Local energies for the quantum dimer model on a graph of twelve sites and 15 bonds

The bonds ⟨ij⟩ are 1–2, 2–3, 3–4, 3–5, 4–6, 5–6, 5–7, 6–8, 6–9, 7–9, 8–10, 9–10, 9–11, 10–12, 11–12. The states are the coverings of all sites by disjoint bonds. Each way of re-pairing two dimers has amplitude −t, and adds v to the energy of the covering that allows it. Enclose the lowest eigenvalue E₀ for
  (a) t = 1; v = −3
  (b) t = 1; v = 5
  (c) t = 3; v = 1
  (d) t = 1; v = −1

Bounds are rounded outwards (lower ones down, upper ones up). Percentages come from the rounded numbers as printed.

(a) No off-diagonal element is positive, so by Perron–Frobenius some ground state is nonnegative and has every symmetry. The amplitudes are ψ₁ on [1–2 3–4 5–6 7–9 8–10 11–12], ψ₂ on [1–2 3–4 5–7 6–8 9–10 11–12], ψ₃ on [1–2 3–4 5–7 6–8 9–11 10–12], ψ₄ on [1–2 3–4 5–7 6–9 8–10 11–12], ψ₅ on [1–2 3–5 4–6 7–9 8–10 11–12]. On the amplitudes, H acts as
  (Hψ)₁ = −6ψ₁ − ψ₄ − ψ₅
  (Hψ)₂ = −6ψ₂ − ψ₃ − ψ₄
  (Hψ)₃ = −ψ₂ − 3ψ₃
  (Hψ)₄ = −ψ₁ − ψ₂ − 6ψ₄
  (Hψ)₅ = −ψ₁ − 3ψ₅
The row sums are −8, −8, −4, −8, −4, so E₀ ≥ −8 (Gershgorin).

For any positive ψ, the lowest level is a weighted average of the entry-by-entry ratios Hψ/ψ, as the overlap of ψ with that nonnegative ground state shows. So the least ratio is a lower bound (Barta), while ⟨H⟩ is an upper bound. ψ = (4, 4, 1, 5, 1) gives Hψ = (−30, −30, −7, −38, −7), with ratios −7.5, −7.5, −7, −7.6, −7. The least gives E₀ ≥ −38/5 = −7.6, and ⟨H⟩ = (−120 − 120 − 7 − 190 − 7)/(16 + 16 + 1 + 25 + 1) = −444/59 ≤ −7.5254.

ψ = (13, 13, 3, 17, 3) gives Hψ = (−98, −98, −22, −128, −22), with ratios of about −7.54, −7.54, −7.33, −7.53, −7.33. The least gives E₀ ≥ −98/13 ≥ −7.5385, and ⟨H⟩ = (−1274 − 1274 − 66 − 2176 − 66)/(169 + 169 + 9 + 289 + 9) = −4856/645 ≤ −7.5286.

ψ = (49, 49, 11, 64, 11) gives Hψ = (−369, −369, −82, −482, −82), with ratios of about −7.53, −7.53, −7.45, −7.53, −7.45. The least gives E₀ ≥ −241/32 ≥ −7.5313, and ⟨H⟩ = (−18081 − 18081 − 902 − 30848 − 902)/(2401 + 2401 + 121 + 4096 + 121) ≤ −7.5288.

Hence −7.5313 ≤ E₀ ≤ −7.5288, a gap of 0.16% of the trial energy's depth below the best unsymmetrized configuration (at −6). Numerically (uncertified) E₀ ≈ −7.52892, so the lower bound has 95% of the slack.

(b) Now
  (Hψ)₁ = 10ψ₁ − ψ₄ − ψ₅
  (Hψ)₂ = 10ψ₂ − ψ₃ − ψ₄
  (Hψ)₃ = −ψ₂ + 5ψ₃
  (Hψ)₄ = −ψ₁ − ψ₂ + 10ψ₄
  (Hψ)₅ = −ψ₁ + 5ψ₅
The row sums are 8, 8, 4, 8, 4, so E₀ ≥ 4.

ψ = (1, 1, 4, 1, 4) gives Hψ = (5, 5, 19, 8, 19), with ratios 5, 5, 4.75, 8, 4.75. The least gives E₀ ≥ 19/4 = 4.75, and ⟨H⟩ = (5 + 5 + 76 + 8 + 76)/(1 + 1 + 16 + 1 + 16) = 34/7 ≤ 4.8572.

ψ = (2, 2, 9, 1, 9) gives Hψ = (10, 10, 43, 6, 43), with ratios of about 5, 5, 4.78, 6, 4.78. The least gives E₀ ≥ 43/9 ≥ 4.7777, and ⟨H⟩ = (20 + 20 + 387 + 6 + 387)/(4 + 4 + 81 + 1 + 81) = 820/171 ≤ 4.7954.

ψ = (5, 5, 24, 2, 24) gives Hψ = (24, 24, 115, 10, 115), with ratios of about 4.8, 4.8, 4.79, 5, 4.79. The least gives E₀ ≥ 115/24 ≥ 4.7916, and ⟨H⟩ = (120 + 120 + 2760 + 20 + 2760)/(25 + 25 + 576 + 4 + 576) = 2890/603 ≤ 4.7928.

Hence 4.7916 ≤ E₀ ≤ 4.7928, a gap of 0.58% of the trial energy's depth below the best unsymmetrized configuration (at 5). Numerically E₀ ≈ 4.79267, so the lower bound has 89% of the slack.

(c) Now
  (Hψ)₁ = 2ψ₁ − 3ψ₄ − 3ψ₅
  (Hψ)₂ = 2ψ₂ − 3ψ₃ − 3ψ₄
  (Hψ)₃ = −3ψ₂ + ψ₃
  (Hψ)₄ = −3ψ₁ − 3ψ₂ + 2ψ₄
  (Hψ)₅ = −3ψ₁ + ψ₅
The row sums are −4, −4, −2, −4, −2, so E₀ ≥ −4.

ψ = (16, 16, 11, 18, 11) gives Hψ = (−55, −55, −37, −60, −37), with ratios of about −3.44, −3.44, −3.36, −3.33, −3.36. The least gives E₀ ≥ −55/16 = −3.4375, and ⟨H⟩ = (−880 − 880 − 407 − 1080 − 407)/(256 + 256 + 121 + 324 + 121) = −261/77 ≤ −3.3896.

ψ = (79, 79, 54, 88, 54) gives Hψ = (−268, −268, −183, −298, −183), with ratios of about −3.39, −3.39, −3.39, −3.39, −3.39. The least gives E₀ ≥ −268/79 ≥ −3.3925, and ⟨H⟩ = (−21172 − 21172 − 9882 − 26224 − 9882)/(6241 + 6241 + 2916 + 7744 + 2916) ≤ −3.3898.

Hence −3.3925 ≤ E₀ ≤ −3.3898, a gap of 0.062% of the trial energy's depth below the best unsymmetrized configuration (at 1). Numerically E₀ ≈ −3.38982, so the lower bound has over 99% of the slack.

(d) Now
  (Hψ)₁ = −2ψ₁ − ψ₄ − ψ₅
  (Hψ)₂ = −2ψ₂ − ψ₃ − ψ₄
  (Hψ)₃ = −ψ₂ − ψ₃
  (Hψ)₄ = −ψ₁ − ψ₂ − 2ψ₄
  (Hψ)₅ = −ψ₁ − ψ₅
The row sums are −4, −4, −2, −4, −2, so E₀ ≥ −4.

ψ = (5, 5, 2, 6, 2) gives Hψ = (−18, −18, −7, −22, −7), with ratios of about −3.6, −3.6, −3.5, −3.67, −3.5. The least gives E₀ ≥ −11/3 ≥ −3.6667, and ⟨H⟩ = (−90 − 90 − 14 − 132 − 14)/(25 + 25 + 4 + 36 + 4) = −170/47 ≤ −3.6170.

ψ = (13, 13, 5, 16, 5) gives Hψ = (−47, −47, −18, −58, −18), with ratios of about −3.62, −3.62, −3.6, −3.625, −3.6. The least gives E₀ ≥ −29/8 = −3.625, and ⟨H⟩ = (−611 − 611 − 90 − 928 − 90)/(169 + 169 + 25 + 256 + 25) = −1165/322 ≤ −3.6180.

ψ = (34, 34, 13, 42, 13) gives Hψ = (−123, −123, −47, −152, −47), with ratios of about −3.62, −3.62, −3.62, −3.62, −3.62. The least gives E₀ ≥ −76/21 ≥ −3.6191, and ⟨H⟩ = (−4182 − 4182 − 611 − 6384 − 611)/(1156 + 1156 + 169 + 1764 + 169) = −7985/2207 ≤ −3.6180.

Hence −3.6191 ≤ E₀ ≤ −3.6180, a gap of 0.068% of the trial energy's depth below the best unsymmetrized configuration (at −2). Numerically E₀ ≈ −3.61803, so the lower bound has 97% of the slack.